Concavity in a coupling for a lattice exciton on an open chain of three sites

The bonds ⟨ij⟩ are 1–2, 2–3. An electron hops with amplitude −t and a hole with −t′. They have energy U on the same site and V on bonded sites. Bound the lowest eigenvalue E(U) over the whole range given, and at its midpoint the ground-state mean O of dH/dU, which is the projector on sharing a site.
  (a) t = 2; t′ = 3; V = 0; −8 ≤ U ≤ −4
  (b) t = 3; t′ = 2; V = −1; −13 ≤ U ≤ −11
  (c) t = 2; t′ = 1; V = −2; −11 ≤ U ≤ −5
  (d) t = 1; t′ = 2; V = −2; −6 ≤ U ≤ 0

Bounds are rounded outwards (lower ones down, upper ones up). Percentages come from the rounded numbers as printed.

(a) Let ψ depend on the particles' sites, in the order named. No off-diagonal element is positive, so by Perron–Frobenius some ground state is nonnegative and has every symmetry. Up to the site permutation (1 3), the amplitudes (with their weights) are ψ₁ on [1,1] (2), ψ₂ on [1,2] (2), ψ₃ on [1,3] (2), ψ₄ on [2,1] (2), ψ₅ on [2,2] (1). The weight w counts the configurations that share an amplitude. H is symmetric for the squared norm Σ wψ², and ⟨H⟩ = Σ wψ(Hψ)/Σ wψ². On the amplitudes, H acts as
  (Hψ)₁ = Uψ₁ − 3ψ₂ − 2ψ₄
  (Hψ)₂ = −3ψ₁ − 3ψ₃ − 2ψ₅
  (Hψ)₃ = −3ψ₂ − 2ψ₄
  (Hψ)₄ = −2ψ₁ − 2ψ₃ − 3ψ₅
  (Hψ)₅ = −4ψ₂ − 6ψ₄ + Uψ₅

For any positive ψ, the lowest level is a weighted average of the entry-by-entry ratios Hψ/ψ, as the overlap of ψ with that nonnegative ground state shows. So the least ratio is a lower bound (Barta). Barta's bound at the two ends:
  at U = −8, ψ = (29, 20, 9, 22, 59) gives Hψ = (−336, −232, −104, −253, −684) and E ≥ −58/5 = −11.6
  at U = −4, ψ = (29, 28, 16, 29, 57) gives Hψ = (−258, −249, −142, −261, −514) and E ≥ −514/57 ≥ −9.02
A minimum of linear functions is concave, so in between E lies above the chord through these bounds: E ≥ −6.44 + 0.645U.

The trial state (7, 6, 3, 6, 14) gives
  E ≤ [−420 − 696 − 180 − 744 − 840 + (98 + 196)U]/(98 + 72 + 18 + 72 + 196) = (−2880 + 294U)/456,
so −10.310 ≤ E(−6) ≤ −10.18. The midpoint's ground state is a trial state at both ends, so E(midpoint ± s) ≤ E(midpoint) ± sO. Thus (−9.02 + 10.18)/2 ≤ O ≤ (−10.18 + 11.6)/2, or 0.580 ≤ O ≤ 0.710. Numerically (uncertified) E(−6) ≈ −10.190 and O ≈ 0.657, so the range is 20% of |O|.

(b) Now
  (Hψ)₁ = Uψ₁ − 2ψ₂ − 3ψ₄
  (Hψ)₂ = −2ψ₁ − ψ₂ − 2ψ₃ − 3ψ₅
  (Hψ)₃ = −2ψ₂ − 3ψ₄
  (Hψ)₄ = −3ψ₁ − 3ψ₃ − ψ₄ − 2ψ₅
  (Hψ)₅ = −6ψ₂ − 4ψ₄ + Uψ₅

Barta's bound at the two ends:
  at U = −13, ψ = (21, 12, 4, 11, 42) gives Hψ = (−330, −188, −57, −170, −662) and E ≥ −331/21 ≥ −15.77
  at U = −11, ψ = (17, 11, 4, 10, 34) gives Hψ = (−239, −155, −52, −141, −480) and E ≥ −240/17 ≥ −14.12
The chord gives E ≥ −5.045 + 0.825U.

The trial state (5, 3, 1, 3, 10) gives
  E ≤ [−150 − 270 − 30 − 246 − 300 + (50 + 100)U]/(50 + 18 + 2 + 18 + 100) = (−996 + 150U)/188,
so −14.945 ≤ E(−12) ≤ −14.87. The ends then give (−14.12 + 14.87) ≤ O ≤ (−14.87 + 15.77), or 0.750 ≤ O ≤ 0.900. Numerically E(−12) ≈ −14.883 and O ≈ 0.811, so the range is 18% of |O|.

(c) Now
  (Hψ)₁ = Uψ₁ − ψ₂ − 2ψ₄
  (Hψ)₂ = −ψ₁ − 2ψ₂ − ψ₃ − 2ψ₅
  (Hψ)₃ = −ψ₂ − 2ψ₄
  (Hψ)₄ = −2ψ₁ − 2ψ₃ − 2ψ₄ − ψ₅
  (Hψ)₅ = −4ψ₂ − 2ψ₄ + Uψ₅

Barta's bound at the two ends:
  at U = −11, ψ = (21, 11, 3, 9, 45) gives Hψ = (−260, −136, −29, −111, −557) and E ≥ −260/21 ≥ −12.39
  at U = −5, ψ = (27, 27, 10, 23, 57) gives Hψ = (−208, −205, −73, −177, −439) and E ≥ −208/27 ≥ −7.71
The chord gives E ≥ −3.81 + 0.78U.

The trial state (7, 5, 1, 4, 15) gives
  E ≤ [−182 − 480 − 26 − 312 − 420 + (98 + 225)U]/(98 + 50 + 2 + 32 + 225) = (−1420 + 323U)/407,
so −10.050 ≤ E(−8) ≤ −9.83. The ends then give (−7.71 + 9.83)/3 ≤ O ≤ (−9.83 + 12.39)/3, or 0.706 ≤ O ≤ 0.854. Numerically E(−8) ≈ −9.843 and O ≈ 0.794, so the range is 19% of |O|.

(d) Now
  (Hψ)₁ = Uψ₁ − 2ψ₂ − ψ₄
  (Hψ)₂ = −2ψ₁ − 2ψ₂ − 2ψ₃ − ψ₅
  (Hψ)₃ = −2ψ₂ − ψ₄
  (Hψ)₄ = −ψ₁ − ψ₃ − 2ψ₄ − 2ψ₅
  (Hψ)₅ = −2ψ₂ − 4ψ₄ + Uψ₅

Barta's bound at the two ends:
  at U = −6, ψ = (16, 12, 5, 14, 34) gives Hψ = (−134, −100, −38, −117, −284) and E ≥ −67/8 ≥ −8.38
  at U = 0, ψ = (14, 25, 14, 25, 28) gives Hψ = (−75, −134, −75, −134, −150) and E ≥ −5.36
The chord gives E ≥ −5.362 + 0.503U, with its left end kept and its slope rounded down.

The trial state (7, 8, 4, 9, 15) gives
  E ≤ [−350 − 848 − 200 − 1062 − 780 + (98 + 225)U]/(98 + 128 + 32 + 162 + 225) = (−3240 + 323U)/645,
so −6.871 ≤ E(−3) ≤ −6.52. The ends then give (−5.36 + 6.52)/3 ≤ O ≤ (−6.52 + 8.38)/3, or 0.386 ≤ O ≤ 0.620. Numerically E(−3) ≈ −6.527 and O ≈ 0.498, so the range is 47% of |O|.